A one-dimensional cluster A₃B₂ with contact forces

The real line holds three bosons A of mass 2 and two bosons B of mass 9. H = Σpᵢ²/2mᵢ + Σgᵢⱼδ(xᵢ − xⱼ) over ten pairs (ħ = 1), where g(AA) = −1, g(AB) = −1 and g(BB) = −1. Is A₃B₂ stable, and where is the bottom E of its spectrum?

Decimal bounds, including those on the margin of stability, are rounded outwards (lower ones down, upper ones up). Percentages come from the printed bounds.

A pair of reduced mass μ has the cusp exp(−κ|x|), with κ = −μg: κ(AA) = 1 × 1 = 1, κ(AB) = 1 × 18/11 = 18/11 and κ(BB) = 1 × 9/2 = 9/2. So A₂ is bound at −½ × 1 × 1 = −1/2, AB is bound at −½ × 18/11 × 1 = −9/11 and B₂ is bound at −½ × 9/2 × 1 = −9/4.

Hall–Post: the internal kinetic energy is the sum of the pairs' relative ones with weights (mᵢ + mⱼ)/24, and each weight divides that pair's energy. That gives E ≥ −3 × (1/2)/(1/6) − 6 × (9/11)/(11/24) − (9/4)/(3/4) = −2748/121 ≥ −22.7108.

Barta: E is at least the least Hψ/ψ of any positive ψ. The product ψ of the ten cusps cancels every δ, and decays in each gap at the rate a = Σκ of the pairs spanning it. With vᵢ = −∂ᵢ ln ψ/mᵢ, the six orderings up to reflection have
ordering | a | v | Hψ/ψ = −Σ½mv² | probability, rounded to sum to 1
AAABB | 58/11, 94/11, 108/11, 207/22 | −29/11, −18/11, −7/11, 1/22, 23/22 | −841/121 − 324/121 − 49/121 − 9/968 − 4761/968 = −7241/484 | 0.2085
AABAB | 58/11, 94/11, 251/22, 207/22 | −29/11, −18/11, −7/22, 1, 23/22 | −841/121 − 324/121 − 441/968 − 1 − 4761/968 = −7745/484 | 0.1794
AABBA | 58/11, 94/11, 251/22, 58/11 | −29/11, −18/11, −7/22, 15/22, 29/11 | −841/121 − 324/121 − 441/968 − 2025/968 − 841/121 = −9257/484 | 0.3202
ABAAB | 58/11, 251/22, 251/22, 207/22 | −29/11, −15/22, 0, 1, 23/22 | −841/121 − 2025/968 − 1 − 4761/968 = −7241/484 | 0.1344
ABABA | 58/11, 251/22, 251/22, 58/11 | −29/11, −15/22, 0, 15/22, 29/11 | −841/121 − 2025/968 − 2025/968 − 841/121 = −8753/484 | 0.1199
BAAAB | 207/22, 251/22, 251/22, 207/22 | −23/22, −1, 0, 1, 23/22 | −4761/968 − 1 − 1 − 4761/968 = −5729/484 | 0.0376
The least value, in AABBA, proves E ≥ −9257/484 ≥ −19.1261. The probabilities go as 1/Πa, halved for ABABA and BAAAB with no separate mirror image, and averaging with their unrounded values gives E ≤ −16.7380.

The v need not be a gradient. Squaring ∂ᵢ + mᵢvᵢ proves E ≥ −max Σ½mv² whenever the separation speeds of two neighbours, before and after their exchange, add up to at least −2g: 2 for AA, 2 for AB and 2 for BB. The optimum rounds to this, with v reversed and negated in mirror images.
ordering | v | Σ½mv²
AAABB | −2.78, −1.78, −0.78, 0.09, 1.09 | 16.8881
AABAB | −2.66, −1.66, −0.36, 0.77, 1.14 | 16.8555
AABBA | −2.54, −1.54, −0.3, 0.7, 2.33 | 16.8621
ABAAB | −2.53, −0.82, −0.12, 0.88, 1.21 | 16.80395
ABABA | −2.43, −0.76, 0, 0.76, 2.43 | 17.0082
BAAAB | −1.29, −1, 0, 1, 1.29 | 16.9769
In AABBA, for instance, AA has 2 × 1 = 2, AB has 1.24 + 0.76 = 2 with ABABA, BB has 2 × 1 = 2 and BA has 1.63 + 0.37 = 2 with AABAB. Hence E ≥ −17.0082.

For an upper bound, let the rate in a gap depend freely on the two groups that it separates: a = 5.1 for A–A₂B₂, 10 for B–A₃B, 8.4 for A₂–AB₂, 11.6 for AB–A₂B and 10.1 for B₂–A₃.
ordering | probability, rounded to sum to 1 | v | Σ½mv² | contacts Σga
AAABB | 0.2005 | −2.55, −1.65, −0.85, 1/90, 10/9 | 15.50 | −5.1 − 8.4 − 10.1 − 10 = −33.6
AABAB | 0.1746 | −2.55, −1.65, −16/45, 0.8, 10/9 | 15.99 | −5.1 − 8.4 − 11.6 − 10 = −35.1
AABBA | 0.3423 | −2.55, −1.65, −16/45, 13/18, 2.55 | 18.64 | −5.1 − 8.4 − 11.6 − 5.1 = −30.2
ABAAB | 0.1264 | −2.55, −13/18, 0, 0.8, 10/9 | 15.05 | −5.1 − 11.6 − 11.6 − 10 = −38.3
ABABA | 0.1240 | −2.55, −13/18, 0, 13/18, 2.55 | 17.70 | −5.1 − 11.6 − 11.6 − 5.1 = −33.4
BAAAB | 0.0322 | −10/9, −0.8, 0, 0.8, 10/9 | 12.39 | −10 − 11.6 − 11.6 − 10 = −43.2
The unrounded entries give E ≤ −16.7996, and sums of 3, 8 and 24 such functions, with identical particles told apart and then symmetrized, give −16.8130, −16.8260 and −16.8329 (6.3 s).

Against E ≤ −16.8329, relative gaps are 35% for Hall–Post, 14% for Barta and 0.29% for the unrounded v, whose bound is −16.8810 (20 ms). Uncertified, the optimum's multipliers (and the trial state) give probability 0.373 (0.355) to AABBA, 0.187 (0.194) to AAABB and 0.168 (0.171) to AABAB, the trial state's three likeliest orderings, while ⟨δ⟩ is 2.56 (2.54) for AA, 3.36 (3.35) for AB and 5.90 (5.97) for BB.

The same bound on the fragments gives thresholds of at least −9.7289 for A + A₂B₂, at least −6.6149 for B + A₃B, at least −5.5170 for A₂ + AB₂, −17/4 for B₂ + A₃ and at least −3.6754 for AB + A₂B. So A₃B₂ is stable, by at least 7.1040, or about 42% of |E|.